Relaxation rate of a kinetically constrained three-state chain

In equilibrium the sites of an infinite chain independently hold 0, 1 or 2, with probabilities 1/6, 1/2 and 1/3. Site i is redrawn at rate 1 in the surroundings 0·0, 0·1, 1·0, 1·1, 1·2, 2·1 (the dot is site i), and is frozen otherwise. Bound the generator's gap Δ.

All bounds are rounded outwards (lower ones down, upper ones up). The percentage width comes from the printed bounds.

Minus the generator is H = Σhᵢ, where hᵢ = g(1 − average over site i), and the rate g depends on the context, which is written with a dot for that site. A site with 1 on its right is always mobile, so that string can spread to free any site, and only constants are invariant.

On 2 free sites (in parentheses) between fixed ones, the slowest blocks of H are
0(00,01,10,11,12,20,21)2 (and 1 more with this spectrum): [[5,0,−3,0,0,−2,0], [0,5,0,−3,0,0,−2], [−1,0,8,−3,−2,−2,0], [0,−1,−1,6,−2,0,−2], [0,0,−1,−3,4,0,0], [−1,0,−3,0,0,4,0], [0,−1,0,−3,0,0,4]]/6, characteristic polynomial x(x − 1)²(6x² − 12x + 5)(2x² − 4x + 1), eigenvalues 0, (2 − √2)/2, (6 − √6)/6, 1 (×2), (6 + √6)/6, …
1(00,01,02,10,11,12,20,21,22)2 (and 1 more with this spectrum): [[5,0,0,−3,0,0,−2,0,0], [0,5,0,0,−3,0,0,−2,0], [0,0,5,0,0,−3,0,0,−2], [−1,0,0,8,−3,−2,−2,0,0], [0,−1,0,−1,6,−2,0,−2,0], [0,0,−1,−1,−3,7,0,0,−2], [−1,0,0,−3,0,0,4,0,0], [0,−1,0,0,−3,0,0,4,0], [0,0,−1,0,0,−3,0,0,4]]/6, characteristic polynomial x(x − 1)⁴(2x² − 4x + 1)², eigenvalues 0, (2 − √2)/2 (×2), 1 (×4), (2 + √2)/2 (×2)

Upper bounds. A test function Σₓe^(ikx)uₓ gives Δ ≤ f/S, its Dirichlet form over its variance, per site. Below, [w] is 1 where the string w occurs and 0 elsewhere. For u = [222] at k = 0, f sums probability × rate × |change|² over one direction of each move that contributes: 1(2→0)22 1/54 × 1/6 × 1; 1(2→1)22 1/54 × 1/2 × 1; 22(2→0)1 1/54 × 1/6 × 1; 22(2→1)1 1/54 × 1/2 × 1. S is the Fourier sum of the covariances at all distances. The best few distinct bounds from each length of string, with k the best multiple of π/2 or π/3 for each u:
u | mean | covariance at distance 0, 1, … | k | S | f | Δ ≤
[0] | 1/6 | 5/36 | 0 | 5/36 | 35/324 | 7/9
[02] | 1/18 | 17/324, −1/324 | π | 19/324 | 31/648 | 31/38
[22] | 1/9 | 8/81, 2/81 | 0 | 4/27 | 2/27 | 1/2
[022] | 1/54 | 53/2916, −1/2916, −1/2916 | π/2 | 55/2916 | 1/72 | 81/110
[222] | 1/27 | 26/729, 8/729, 2/729 | 0 | 46/729 | 2/81 | 9/23
Optimizing u on 1, 2, 3, 4, 5 sites (2, 6, 18, 54, 162 parameters, 0.09 s) gives Δ ≤ 7/9, 0.423, 0.255, 0.198, 0.168 at k = 0.

Lower bounds. Let εₘ be the least nonzero level of m consecutive terms with the worst fixed boundary. Terms more than 1 apart commute, so their products are ≥ 0, and ‖h‖ ≤ 1. Squaring the block and adding its translates, as Knabe did, then gives Δ ≥ (mεₘ − 1)/(m − 1), which no length below makes positive. More flexibly, a semidefinite program makes Σᵢⱼhᵢhⱼ/(m − |i − j|) − γΣhᵢ/m + Y⊗1 − 1⊗Y ≥ 0 on the block, where Y acts on the excited states of m − 1 terms, within each class of strings that they connect. Over all translates Y cancels and only distant products are missing, so H² ≥ γH and Δ ≥ γ.
m | largest matrix | εₘ ≥ | that boundary | unknowns in Y | γ | seconds
2 | 9 | 0.2928 | 0…2 | 18 | fails (≈ −0.34) | 0.02
3 | 27 | 0.1589 | 1…2 | 260 | 0.00548 | 0.09
4 | 81 | 0.1161 | 1…2 | 2793 | 0.0402 | 6
5 | 243 | 0.0943 | 1…2 | – | not run | 0.2

What mattered at m = 3. Each version of that inequality is limited by a worst block state (uncertified), whose products at distance 0, 1, … add up to about the best γ, in units of its energy. With Y = 0 it has 23.4, 53.2, 23.4% of its energy on successive terms (averaged over degenerate states), whereas Y forces equal shares.
version | % of its energy in the leading contexts | products by distance | γ
Y = 0 | 1·2: 42, 2·1: 42, 1·1: 7, 0·1: 4, the rest: 5 | 1.000, −1.278, 0.074 | none
no products beyond distance 1 | 1·2: 36, 2·1: 36, 1·1: 11, 0·1: 6, the rest: 11 | 1.000, −1.199 | none
full | 1·2: 38, 2·1: 38, 1·1: 8, 0·1: 7, the rest: 9 | 1.0000, −1.0269, 0.0324 | 0.00548

So 0.0402 ≤ Δ ≤ 0.168, a width of 76% of the upper bound.